Sturmian bounds for H₇⁶⁺ as a piece of the face-centred cubic lattice

Nuclei 1–7, each of charge 1, are fixed at (0,1,0), (1,0,0), (1,1,1), (1,2,0), (2,0,1), (2,2,1) and (3,1,1), in units of 1.5/√2. An electron in ℝ³, at distances r₁, …, r₇ from them, has H = −½Δ − 1/r₁ − … − 1/r₇ in atomic units. We enclose its ground energy E.

Bounds are rounded outwards (lower ones down, upper ones up), and the ratios Mv/v up for E's lower bound and down for its upper one. Gaps and percentages of −E come from the printed bounds.

The point group Cs makes the sites within {2,4} and {5,6} equivalent. The table gives the distances Rᵢⱼ, the potential of the other charges Zⱼ, and ⟨H⟩ (rounded up) in each nucleus's own 1s orbital. Distances, overlaps and matrices are shown rounded, but used unrounded.
site | to 1 | to 2 | to 3 | to 4 | to 5 | to 6 | to 7 | Σ Zⱼ/Rᵢⱼ | 1s energy
1 | 0 | 1.5 | 1.5 | 1.5 | 2.60 | 2.60 | 3.35 | 3.07 | −3.30
2 | 1.5 | 0 | 1.5 | 2.12 | 1.5 | 2.60 | 2.60 | 3.24 | −3.45
3 | 1.5 | 1.5 | 0 | 1.5 | 1.5 | 1.5 | 2.12 | 3.80 | −3.86
5 | 2.60 | 1.5 | 1.5 | 2.60 | 0 | 2.12 | 1.5 | 3.24 | −3.45
7 | 3.35 | 2.60 | 2.12 | 2.60 | 1.5 | 1.5 | 0 | 2.87 | −3.16
Site 3 gives E ≤ −3.86, and merging all 7 units of charge gives E ≥ −24.5.

In the inner product of −½Δ + k²/2, k/rᵢ = Σₙ Pᵢₙ/n, where Pᵢₙ projects on the n² Sturmians of shell n about site i (hydrogen orbitals, all with exponent k). So H ≥ −k²/2 exactly when K = Σ ZᵢPᵢₙ/n is at most k (Birman–Schwinger). Past shell N, replacing 1/n by 1/(N+1) raises K and gives a lower bound on E, while replacing it by 0 gives an upper bound. As Σₙ Pᵢₙ = 1, either leaves a finite matrix.

For N = 1, K ≤ 3.5 + ½Σ ZᵢPᵢ₁, and that sum's nonzero eigenvalues are those of Mᵢⱼ = S(Rᵢⱼ)Zⱼ, with the overlap S(R) = (1+kR)e^(−kR). For a positive v, the top one lies between the least and greatest (Mv)ᵢ/vᵢ (Collatz–Wielandt). At k = 4.1, S(1.5) = 0.015, S(2.12) = 0.0016 and the rest are under 0.0005. Here are M, with its columns summed over equivalent sites, and a v:
M | 1 | 2,4 | 3 | 5,6 | 7 | v | Mv/v
1 | 1 | 0.031 | 0.015 | 0.001 | <0.001 | 1 | 1.047
2 | 0.015 | 1.002 | 0.015 | 0.016 | <0.001 | 1 | 1.048
3 | 0.015 | 0.031 | 1 | 0.031 | 0.002 | 1 | 1.078
5 | <0.001 | 0.016 | 0.015 | 1.002 | 0.015 | 1 | 1.048
7 | <0.001 | 0.001 | 0.002 | 0.031 | 1 | 1 | 1.033
So K ≤ 3.5 + 1.078/2 ≤ 4.1, and E ≥ −8.405.
For the upper bound, K ≥ Σ ZᵢPᵢ₁. At k = 1.85, S(1.5) = 0.235, S(2.12) = 0.097, S(2.60) = 0.047 and S(3.35) = 0.015. Here are M, with its columns summed over equivalent sites, and a v:
M | 1 | 2,4 | 3 | 5,6 | 7 | v | Mv/v
1 | 1 | 0.471 | 0.235 | 0.095 | 0.015 | 3 | 1.889
2 | 0.235 | 1.097 | 0.235 | 0.283 | 0.047 | 3 | 1.960
3 | 0.235 | 0.471 | 1 | 0.471 | 0.097 | 4 | 1.931
5 | 0.047 | 0.283 | 0.235 | 1.097 | 0.235 | 3 | 1.898
7 | 0.015 | 0.095 | 0.097 | 0.471 | 1 | 2 | 2.064
So K reaches 1.889 ≥ 1.85, and E ≤ −1.71125.

More shells, with k tuned, give these bounds in interval arithmetic. Only functions invariant under Cs are needed, as the ground state is positive.
N | functions | tail 7/(N+1) | lower | upper | gap/(−E) | time
1 | 5 | 7/2 | −8.12 | −1.78 | 144% | 50 ms
2 | 22 | 7/3 | −5.12 | −2.88 | 51% | 50 ms
3 | 58 | 7/4 | −4.55 | −3.76 | 18% | 50 ms
4 | 120 | 7/5 | −4.46 | −4.23 | 5.2% | 60 ms
6 | 350 | 1 | −4.425 | −4.394 | 0.70% | 0.2 s
8 | 768 | 7/9 | −4.419 | −4.405 | 0.32% | 1.3 s
11 | 1870 | 7/12 | −4.4157 | −4.4102 | 0.12% | 6.3 s
From N = 6 to 11 the gap falls like N^−2.9. The upper bound passes site 3's −3.86 by N = 4. An uncertified Ritz calculation in 337 Gaussians gives −4.4137.

A cut only misprices the weight beyond it. Here, uncertified, are the N = 11 trial state's weights ⟨Pᵢₙ⟩ in percent, the Gaussians' ⟨1/rᵢ⟩ = −∂E/∂Zᵢ, and the same derivative of the N = 2 lower bound.
site | n=1 | 2 | 3 | 4 | 5 | 6 | n>6 | ⟨1/rᵢ⟩ | at N=2
1 | 7.2 | 21.5 | 34.8 | 25.2 | 7.8 | 1.7 | 1.8 | 0.680 | 1.11
2 | 10.8 | 26.7 | 35.8 | 20.3 | 4.0 | 0.9 | 1.5 | 0.759 | 1.14
3 | 35.2 | 41.2 | 19.2 | 3.0 | 0.5 | 0.3 | 0.6 | 1.13 | 1.48
5 | 9.6 | 24.1 | 34.5 | 23.1 | 6.1 | 1.1 | 1.5 | 0.727 | 1.08
7 | 3.0 | 11.4 | 26.6 | 32.0 | 18.6 | 5.2 | 3.2 | 0.547 | 0.929
So ⟨−½Δ⟩ ≈ −4.414 + 0.680 + 2×0.759 + 1.13 + 2×0.727 + 0.547 ≈ 0.92. Cutting only some sites from 8 shells to 2 drops the lower bound from −4.419 to −4.566 for {5,6} (3.3% of −E), −4.560 for {7} (3.2%), −4.538 for {2,4} (2.7%), −4.502 for {1} (1.9%) and −4.430 for {3} (0.25%).

Multiplying every length by t, at N = 8, with the nuclear repulsion U ≥ 11.35/t:
t | E | gap/(−E) | E + U at least
0.25 | [−11.5856, −11.5796] | 0.052% | 33.8
0.5 | [−7.4317, −7.4235] | 0.11% | 15.2
0.75 | [−5.523, −5.512] | 0.20% | 9.61
1 | [−4.419, −4.405] | 0.32% | 6.93
1.25 | [−3.698, −3.681] | 0.46% | 5.38
1.5 | [−3.189, −3.168] | 0.66% | 4.37
2 | [−2.523, −2.491] | 1.3% | 3.15
E rises with t (Lieb–Simon), so each row's lower bound holds out to the next, starting from −24.5 at t = 0. That keeps E + U above hydrogen's −0.5 for all t ≤ 2.